Is the CCSD density matrix that of any state? Ketene (H₂CCO) with C1–C2 at 1.6 Å, (8e, 8o)

The model geometry is planar C2v, with these bond lengths in Å: C1–C2 1.32; C2–O 1.16; C1–H1, C1–H2 1.09. Angles: C1–C2–O 180°, H1–C1–C2 120°. From there C1–C2 is set to 1.6 Å, the pieces moving rigidly. H is the Coulomb Hamiltonian of 8 electrons in the 8 natural orbitals of a ¹A₁ CASSCF/cc-pVDZ solution, with 7 inner orbitals (5 a₁, 1 b₁, 1 b₂) kept full. This finite model is defined by its integrals in double precision, and its lower bounds say nothing about the continuum.

Orbitals (C2v labels; main atomic weights):
1 (a₁): σ(C1–C2, C2–O); C2 2s 50%, C1 2p 21%
2 (a₁): σ(C1–C2, C2–O); O 2p 46%, C2 2p 39%
3 (b₁): π(C2–O); O 2p 80%, C2 2p 16%
4 (b₂): in-plane π(C2–O); O 2p 69%, C2 2p 29%
5 (b₂): in-plane π*(C2–O); C2 2p 64%, O 2p 28%
6 (b₁): π*(C1–C2, C2–O); C2 2p 50%, O 2p 17%, non-valence 18%
7 (a₁): σ*(C1–C2, C2–O); C2 2s 42%, C1 2p 16%, O 2p 15%
8 (a₁): σ*(C1–C2, C2–O); C2 2p 38%, C1 2p 25%, non-valence 10%

The determinant Φ with occupations |22220000⟩ lies at −151.6724 hartree. E is H's lowest singlet eigenvalue, in millihartree (mEh) from there, and −E will be called the correlation energy. Which positivity conditions do the CCSD moments break, and does that take the CCSD energy below E?

Energy bounds are rounded outwards (lower ones down, upper ones up), and the Hartree–Fock, MP2, CCSD and CCSD(T) energies towards E. The bounds' gaps, and the percentages that follow, come from the printed numbers.

⟨H⟩ is linear in the one- and two-electron density matrices (the moments), so its minimum under conditions that every state obeys is a lower bound, here certified in interval arithmetic. The minimizing moments are called the optimum. With annihilators a, occupations n = a†a and their total N, ⟨B†B⟩ ≥ 0 for any linear combination B of monomials aa (D), a†a† (Q) or a†a (G). For aaa (T1) or a†aa (T2), the three-electron terms cancel in ⟨B†B + BB†⟩ ≥ 0. The moments are spin-invariant, and obey the sum rules ⟨X(N − 8)⟩ = ⟨XS_z⟩ = 0 for X = 1 or a†a.

Full CI (492 ¹A₁ functions) gives a state Ψ with the leading weights |22220000⟩ 0.938, |22111100⟩ 0.013, |22202000⟩ 0.013, |22020200⟩ 0.0069, |21120110⟩ 0.0041, |21211010⟩ 0.0039. Ψ proves E ≤ −143.475 and is numerically exact, so a lower bound's gap to that is its own slack. MP2, CCSD (iterated from the CISD amplitudes) and CCSD(T) are floating-point values for the same H, on the restricted Hartree–Fock solution that Φ relaxes to. Its HOMO–LUMO gap is 0.95 hartree. In mEh from Φ, it lies at −0.628, MP2 at −138.385, CCSD at −141.220 and CCSD(T) at −142.506.

The CCSD moments are symmetrized matrix elements between its left (Λ) and right states. They obey the sum rules and give its energy, but since the two states differ, squares need not be positive. Like the optima, they are uncertified. In this selection, n with no arrow counts both spins, and S is an orbital's spin.
rounded mean of | Ψ | CCSD | DQG+T1+T2 | DQG
n₁ | 1.982 | 1.983 | 1.982 | 1.976
n₂ | 1.976 | 1.977 | 1.976 | 1.975
n₃ | 1.963 | 1.966 | 1.962 | 1.958
n₄ | 1.949 | 1.952 | 1.948 | 1.942
n₅ | 0.052 | 0.049 | 0.053 | 0.060
n₆ | 0.037 | 0.034 | 0.038 | 0.041
n₇ | 0.026 | 0.025 | 0.026 | 0.029
n₈ | 0.015 | 0.015 | 0.015 | 0.018
a†₅↑a†₅↓a₄↓a₄↑ | −0.114 | −0.112 | −0.115 | −0.119
a†₆↑a†₆↓a₃↓a₃↑ | −0.085 | −0.083 | −0.086 | −0.088
a†₇↑a†₇↓a₂↓a₂↑ | −0.046 | −0.045 | −0.046 | −0.056
S₄·S₅ | −0.014 | −0.013 | −0.013 | −0.013
S₃·S₆ | −0.013 | −0.013 | −0.013 | −0.014

An eigenvalue is the least value of a condition's mean square over B with coefficients of norm 1. For the CCSD moments:
condition | eigenvalue | its operator B
D | −0.00016 | 0.78 a₅↓a₅↑ − 0.60 a₆↓a₆↑ − 0.12 a₇↓a₇↑ + …
Q | −0.00017 | 0.94 a†₄↑a†₄↓ − 0.33 a†₃↑a†₃↓ + 0.10 a†₅↑a†₅↓ + …
G | −0.00015 | 0.51 a†₄↑a₅↑ − 0.51 a†₄↓a₅↓ + 0.47 a†₃↑a₆↑ − 0.47 a†₃↓a₆↓ + …
T1 | above −10⁻⁵ | –
T2 | −0.00012 | 0.52 n₅↑a₄↑ − 0.30 a†₆↑a₅↑a₃↑ + 0.27 n₅↓a₄↑ + 0.24 a†₅↓a₅↑a₄↓ + 0.23 n₆↑a₄↑ + …

CCSD violates D, for example on orbitals 3 [π(C2–O)], 4 [in-plane π(C2–O)], 5 [in-plane π*(C2–O)] and 6 [π*(C1–C2, C2–O)]. Take B₁ = a₄↑a₃↑ and B₂ = a₆↑a₅↑.
rounded mean of | Ψ | CCSD
B₁†B₁ = n₃↑n₄↑ | 0.95906 | 0.96074
B₂†B₂ = n₅↑n₆↑ | 0.00299 | 0.00197
B₁†B₂ = a†₃↑a†₄↑a₆↑a₅↑ | −0.04677 | −0.04444
In the last column the cross term's size exceeds the Cauchy–Schwarz limit √(0.96074×0.00197) = 0.04350. For B = B₁ + 20B₂, ⟨B†B⟩ = 0.96074 + 400×0.00197 − 40×0.04444 = −0.02886, against 0.28426 in Ψ.

CCSD violates Q, for example on orbitals 3 [π(C2–O)], 4 [in-plane π(C2–O)], 5 [in-plane π*(C2–O)] and 6 [π*(C1–C2, C2–O)]. Take B₁ = a†₅↑a†₆↑ and B₂ = a†₃↑a†₄↑.
rounded mean of | Ψ | CCSD
B₁†B₁ = (1−n₅↑)(1−n₆↑) = 1 − n₅↑ − n₆↑ + n₅↑n₆↑ | 0.95857 | 0.96032
B₂†B₂ = (1−n₃↑)(1−n₄↑) = 1 − n₃↑ − n₄↑ + n₃↑n₄↑ | 0.00297 | 0.00197
B₁†B₂ = a₆↑a₅↑a†₃↑a†₄↑ = a†₃↑a†₄↑a₆↑a₅↑ | −0.04677 | −0.04444
In the last column the cross term's size exceeds the Cauchy–Schwarz limit √(0.96032×0.00197) = 0.04350. For B = B₁ + 20B₂, ⟨B†B⟩ = 0.96032 + 400×0.00197 − 40×0.04444 = −0.02928, against 0.27577 in Ψ.

CCSD violates G, for example on orbitals 3 [π(C2–O)], 4 [in-plane π(C2–O)], 5 [in-plane π*(C2–O)] and 6 [π*(C1–C2, C2–O)]. Take B₁ = a†₆↑a₄↓, B₂ = a†₅↑a₃↓ and B₃ = a†₄↑a₆↓.
rounded mean of | Ψ | CCSD
B₁†B₁ = n₄↓(1−n₆↑) = n₄↓ − n₄↓n₆↑ | 0.96125 | 0.96293
B₂†B₂ = n₃↓(1−n₅↑) = n₃↓ − n₃↓n₅↑ | 0.96084 | 0.96258
B₃†B₃ = (1−n₄↑)n₆↓ = n₆↓ − n₄↑n₆↓ | 0.00516 | 0.00416
B₁†B₂ = a†₄↓a₆↑a†₅↑a₃↓ = −a†₄↓a†₅↑a₆↑a₃↓ | −0.00145 | −0.00145
B₁†B₃ = a†₄↓a₆↑a†₄↑a₆↓ = −a†₄↑a†₄↓a₆↓a₆↑ | 0.00947 | 0.00954
B₂†B₃ = a†₃↓a₅↑a†₄↑a₆↓ = a†₃↓a†₄↑a₆↓a₅↑ | −0.06568 | −0.06351
For B = B₁ − 4B₂ − 60B₃, the last column gives ⟨B†B⟩ = 0.96293 + 16×0.96258 + 3600×0.00416 + 8×0.00145 − 120×0.00954 − 480×0.06351 = −0.27779, against 2.25949 in Ψ.

The lower bounds L are:
conditions | L | gap over −E | seconds
DQ | −879.244 | 513% | 0.09
DQG | −155.843 | 8.6% | 0.1
DQG+T1 | −148.249 | 3.3% | 0.4
DQG+T1+T2 | −144.133 | 0.46% | 2.1
Each comes with an identity ⟨H⟩ − L = a sum of squares, which holds for any moments that obey the sum rules. Split by condition, the certificates found give, in mEh:
certificate | moments | D | Q | G | T1 | T2 | rounding | ⟨H⟩ − L
DQ | Ψ | 393.580 | 342.188 | – | – | – | 0.001 | 735.769
DQ | CCSD | 388.686 | 349.337 | – | – | – | 0.001 | 738.024
DQG | Ψ | 1.169 | 1.966 | 9.232 | – | – | 0.001 | 12.368
DQG | CCSD | 1.129 | 1.832 | 11.662 | – | – | 0.000 | 14.623
DQG+T1 | Ψ | 0.139 | 0.232 | 2.612 | 1.790 | – | 0.001 | 4.774
DQG+T1 | CCSD | 0.078 | 0.037 | 5.160 | 1.754 | – | 0.000 | 7.029
DQG+T1+T2 | Ψ | 0.002 | 0.004 | 0.308 | 0.003 | 0.339 | 0.002 | 0.658
DQG+T1+T2 | CCSD | 0.012 | 0.001 | 1.473 | 0.005 | 1.421 | 0.001 | 2.913

CCSD is at least 2.255 mEh above E (about 1.6% of −E), although no state has its moments. CCSD(T) is at least 0.969 mEh above E (about 0.68% of −E). MP2 is at least 5.090 mEh above E (about 3.5% of −E).